Lower bounds from smaller clusters, for α α p̄ p̄ μ⁻

Five point charges move in continuous three-dimensional space, with H = Σ pᵢ²/2mᵢ + Σᵢ<ⱼ qᵢqⱼ/rᵢⱼ and ħ = 1. Particles 1 to 5 are α, α, p̄, p̄, μ⁻, with charges +2, +2, −1, −1, −1 and masses 35.28, 35.28, 8.88, 8.88, 1 in muon masses, so that energies are in muonic hartree. Only Coulomb forces act, and nothing decays. E is the bottom of the spectrum, at zero total momentum, with identical particles symmetric in space. Labels such as 13 name groups of particles. Bound E by splitting H.

Bounds are rounded outwards (lower ones down, upper ones up), with each ν in the sums over pairs rounded down. Gaps, and percentages of them, come from the printed numbers.

If H is split into pieces, E is at least the sum of their ground energies. An attraction −g/r with kinetic energy νk²/2, where the momentum k is conjugate to the separation, has the ground energy −g²/(2ν). An isolated pair has ν = 1/mᵢ + 1/mⱼ:
attracting pairs | g | ν | energy alone
13, 14, 23, 24 | 2 | 1/35.28 + 1/8.88 | −14.19
15, 25 | 2 | 1/35.28 + 1 | −1.945

Drop the repulsions (12, 34, 35, 45) and divide each particle's kinetic energy equally among its attractions. Rounded down, the pairs get ν₁₃ = ν₁₄ = ν₂₃ = ν₂₄ = 0.06575; ν₁₅ = ν₂₅ = 0.5094, so E ≥ −½[4 × 4/0.06575 + 2 × 4/0.5094] ≥ −129.526. Better, particle 1 gives 0.5 to 13 and 0.5 to 14; 2 gives 0.5 to 23 and 0.5 to 24; 3 gives 0.5 to 13 and 0.5 to 23; 4 gives 0.5 to 14 and 0.5 to 24; 5 gives 0.5 to 15 and 0.5 to 25. Then ν₁₃ = ν₁₄ = ν₂₃ = ν₂₄ = 0.07047; ν₁₅ = ν₂₅ = 0.5, and E ≥ −½[4 × 4/0.07047 + 2 × 4/0.5] ≥ −121.524.

At zero total momentum p₁ can be eliminated, and any combination Σcₙpₙ with cⱼ − cᵢ = 1 (and c₁ = 0) is conjugate to the separation of i and j. A semidefinite program picks
k₁₃ = 0.382p₂ + p₃ + 0.237p₄ + 0.262p₅, ν₁₃ = 0.0965
k₁₄ = 0.382p₂ + 0.237p₃ + p₄ + 0.262p₅, ν₁₄ = 0.0965
k₁₅ = 0.014p₂ + 0.009p₃ + 0.009p₄ + p₅, ν₁₅ = 0.512
k₂₃ = −0.382p₂ + 0.618p₃ − 0.146p₄ − 0.121p₅, ν₂₃ = 0.0965
k₂₄ = −0.382p₂ − 0.146p₃ + 0.618p₄ − 0.121p₅, ν₂₄ = 0.0965
k₂₅ = −0.014p₂ − 0.004p₃ − 0.004p₄ + 0.986p₅, ν₂₅ = 0.512
To three decimals, Σνk² is 0.057p₂² + 0.141p₃² + 0.141p₄² + 1.026p₅² + 0.057p₂·p₃ + 0.057p₂·p₄ + 0.057p₂·p₅ + 0.057p₃·p₄ + 0.057p₃·p₅ + 0.057p₄·p₅, and twice the kinetic energy is 0.057p₂² + 0.141p₃² + 0.141p₄² + 1.028p₅² + 0.057p₂·p₃ + 0.057p₂·p₄ + 0.057p₂·p₅ + 0.057p₃·p₄ + 0.057p₃·p₅ + 0.057p₄·p₅. Unrounded, the latter minus the former is positive semidefinite. So E ≥ −½[4 × 4/0.0965 + 2 × 4/0.512] ≥ −90.715.

A triple can also keep part of a repulsion. Each takes a positive part of the kinetic form, which fixes its three ν (rounded here, with their shares of the isolated values; the rest of each is spent in triples that lack that pair). Its energy is at least inf (hφ)/φ for its Hamiltonian h and any φ > 0 (Barta). Here log φ is a polynomial of 255 terms in compactified distances, and Bernstein expansions verify the infimum. With optimized shares:
134 (and likewise 234): potential −0.4/r₁₃ − 0.4/r₁₄ + 0.5/r₃₄, with ν₁₃ = 0.02667 (19%), ν₁₄ = 0.02667 (19%), ν₃₄ < 0.00001. Its pair 13 alone would have −3.000, and the triple is above −3.0139.
135 (and likewise 145, 235, 245): potential −0.12/r₁₃ − 0.57/r₁₅ + 0.5/r₃₅, with ν₁₃ = 0.007274 (5.2%), ν₁₅ = 0.159003 (15%), ν₃₅ = 0.100057 (9.0%). Its pair 15 alone would have −1.022, and the triple is above −1.0702.
123 (and likewise 124): potential −1.48/r₁₃ − 1.48/r₂₃ + 1.8/r₁₂, with ν₁₃ = 0.1041 (74%), ν₂₃ = 0.1041 (74%), ν₁₂ = 0.0005 (0.88%). Its pair 13 alone would have −10.52, and the triple is above −10.5805.
125: potential −0.86/r₁₅ − 0.86/r₂₅ + 0.4/r₁₂, with ν₁₅ = 0.4571 (44%), ν₂₅ = 0.4571 (44%), ν₁₂ < 0.0001. Its pair 15 alone would have −0.8090, and the triple is above −1.5997.
So E ≥ −2 × 3.0139 − 4 × 1.0702 − 2 × 10.5805 − 1.5997 ≥ −33.070.

From above, 300 correlated Gaussians give E ≤ −28.948, in ball arithmetic. Relative to that energy:
pieces | E ≥ | gap | seconds
pairs, equal shares | −129.526 | 347% | –
pairs, tuned shares | −121.524 | 320% | –
pairs, mixed momenta | −90.715 | 213% | 0.03
triples | −33.070 | 14% | 91
Thus −33.070 ≤ E ≤ −28.948, from the row for triples. Triples close 93% of the gap that pairs leave.

The rest is uncertified. The triples' own trial energies add up to −32.682, so up to about 9.4% of their gap comes from bounding them, and the rest from the splitting. With the repulsions dropped, the best triples would give about −86.8. In the Gaussian state the repulsion is 1.78 (12), 0.445 (34) and 1.58 (35, 45), or 6.2% of the pairs' gap of 61.767. Each triple's mean in that state exceeds its bound. The last column is the loss, relative to |E|, of the best splitting without that triple and its copies.
triple | mean | excess, over all copies | loss without it
134 (×2) | −2.9085 | 0.2108 | 12%
135 (×4) | −0.3706 | 2.7984 | 5.8%
123 (×2) | −10.3586 | 0.4438 | 126%
125 | −0.9320 | 0.6677 | 3.9%

The relaxations' optimal ⟨1/r⟩, beside the Gaussian state's:
pairs | coupling | pairs' optimum | triples' optimum | Gaussians
12 | +4 | dropped | 1.8 | 0.445
13, 14, 23, 24 | −2 | 20.7 | 8.2 | 7.31
15, 25 | −2 | 3.91 | 2.3 | 0.798
34 | +1 | dropped | 1.1 | 0.445
35, 45 | +1 | dropped | 0.41 | 0.790